A Schur complement for the quantum Fredrickson–Andersen model on a star with three arms

The bonds ⟨ij⟩ are 1–2, 1–3, 1–4. Each site is 0 or 1 (excited, at energy δ), and at least one is excited. A site flips with amplitude −g times its number of excited neighbours. Enclose the lowest eigenvalue E₀ for
  (a) g = 1 on site 1 and 2 elsewhere; δ = 12 on site 1 and −4 elsewhere
  (b) g = 2 on site 1 and 1 elsewhere; δ = −4

Bounds, including intermediate ones, are rounded outwards (lower ones down, upper ones up). Percentages come from the rounded numbers as printed.

(a) No off-diagonal element is positive, so by Perron–Frobenius some ground state is nonnegative and has every symmetry. Up to the site permutations (2 3 4) and (2 3), the amplitudes (with their weights) are ψ₁ on 1000 (1), ψ₂ on 0100 (3), ψ₃ on 1100 (3), ψ₄ on 0110 (3), ψ₅ on 1110 (3), ψ₆ on 0111 (1), ψ₇ on 1111 (1). The weight w counts the configurations that share an amplitude. H is symmetric for the squared norm Σ wψ², and ⟨H⟩ = Σ wψ(Hψ)/Σ wψ². On the amplitudes, H acts as
  (Hψ)₁ = 12ψ₁ − 6ψ₃
  (Hψ)₂ = −4ψ₂ − ψ₃
  (Hψ)₃ = −2ψ₁ − ψ₂ + 8ψ₃ − 4ψ₅
  (Hψ)₄ = −8ψ₄ − 2ψ₅
  (Hψ)₅ = −4ψ₃ − 2ψ₄ + 4ψ₅ − 2ψ₇
  (Hψ)₆ = −12ψ₆ − 3ψ₇
  (Hψ)₇ = −6ψ₅ − 3ψ₆

Single out ψ₆, which has the lowest diagonal entry. Call its index a, and write Hₐₖ for the coefficient of ψₖ in (Hψ)ₐ. The block Q of the other amplitudes has no positive off-diagonal element. So for any positive vector u, it exceeds the diagonal matrix of the ratios dₖ = (Qu)ₖ/uₖ by a sum of squares. Eliminating those amplitudes then proves H ≥ E, if E is below every dₖ and Σₖ HₐₖHₖₐ/(dₖ − E) ≤ Hₐₐ − E. With u = (1, …, 1) the ratios are 6, −5, 1, −10, −4, −6, and E = −13.25 passes:
  9/(−6 + 13.25) ≤ 1.2414 ≤ −12 + 13.25 = 1.25.

With u = (1, 1, 1, 1, 1, 3) the ratios are 6, −5, 1, −10, −8, −2, and E = −12.84 passes:
  9/(−2 + 12.84) ≤ 0.8303 ≤ −12 + 12.84 = 0.84.

For an upper bound, ψ = (0, 0, 0, 0, 1, 28, 7) has Hψ = (0, 0, −4, −2, −10, −357, −90) and ⟨H⟩ = (−30 − 9996 − 630)/(3 + 784 + 49) = −2664/209 ≤ −12.7464. Second-order perturbation theory, Hₐₐ − Σₖ HₐₖHₖₐ/(Hₖₖ − Hₐₐ), gives −12 − 3/4 = −12.75, within the bounds.

Hence −12.84 ≤ E₀ ≤ −12.7464, a gap of 13% of the trial energy's depth below the best unsymmetrized configuration (at −12). Numerically (uncertified) E₀ ≈ −12.7526, so the lower bound has 93% of the slack.

(b) Now
  (Hψ)₁ = −4ψ₁ − 3ψ₃
  (Hψ)₂ = −4ψ₂ − 2ψ₃
  (Hψ)₃ = −ψ₁ − 2ψ₂ − 8ψ₃ − 2ψ₅
  (Hψ)₄ = −8ψ₄ − 4ψ₅
  (Hψ)₅ = −2ψ₃ − 4ψ₄ − 12ψ₅ − ψ₇
  (Hψ)₆ = −12ψ₆ − 6ψ₇
  (Hψ)₇ = −3ψ₅ − 6ψ₆ − 16ψ₇

Single out ψ₇. With u = (1, …, 1) the ratios are −7, −6, −13, −12, −18, −12, and E = −21 passes:
  3/(−18 + 21) + 36/(−12 + 21) ≤ 5.0000 ≤ −16 + 21 = 5.

With u = (1, 1, 1, 1, 2, 7) the ratios are −7, −6, −15, −16, −15, −12, and E = −20.68 passes:
  3/(−15 + 20.68) + 36/(−12 + 20.68) ≤ 4.6757 ≤ −16 + 20.68 = 4.68.

For an upper bound, ψ = (0, 0, 1, 1, 4, 18, 26) has Hψ = (−3, −2, −16, −24, −80, −372, −536) and ⟨H⟩ = (−48 − 72 − 960 − 6696 − 13936)/(3 + 3 + 48 + 324 + 676) ≤ −20.5996. Second-order perturbation theory gives −16 − 3/4 − 9 = −25.75, provably too low.

Hence −20.68 ≤ E₀ ≤ −20.5996, a gap of 1.7% of the trial energy's depth below the best unsymmetrized configuration (at −16). Numerically E₀ ≈ −20.6093, so the lower bound has 88% of the slack.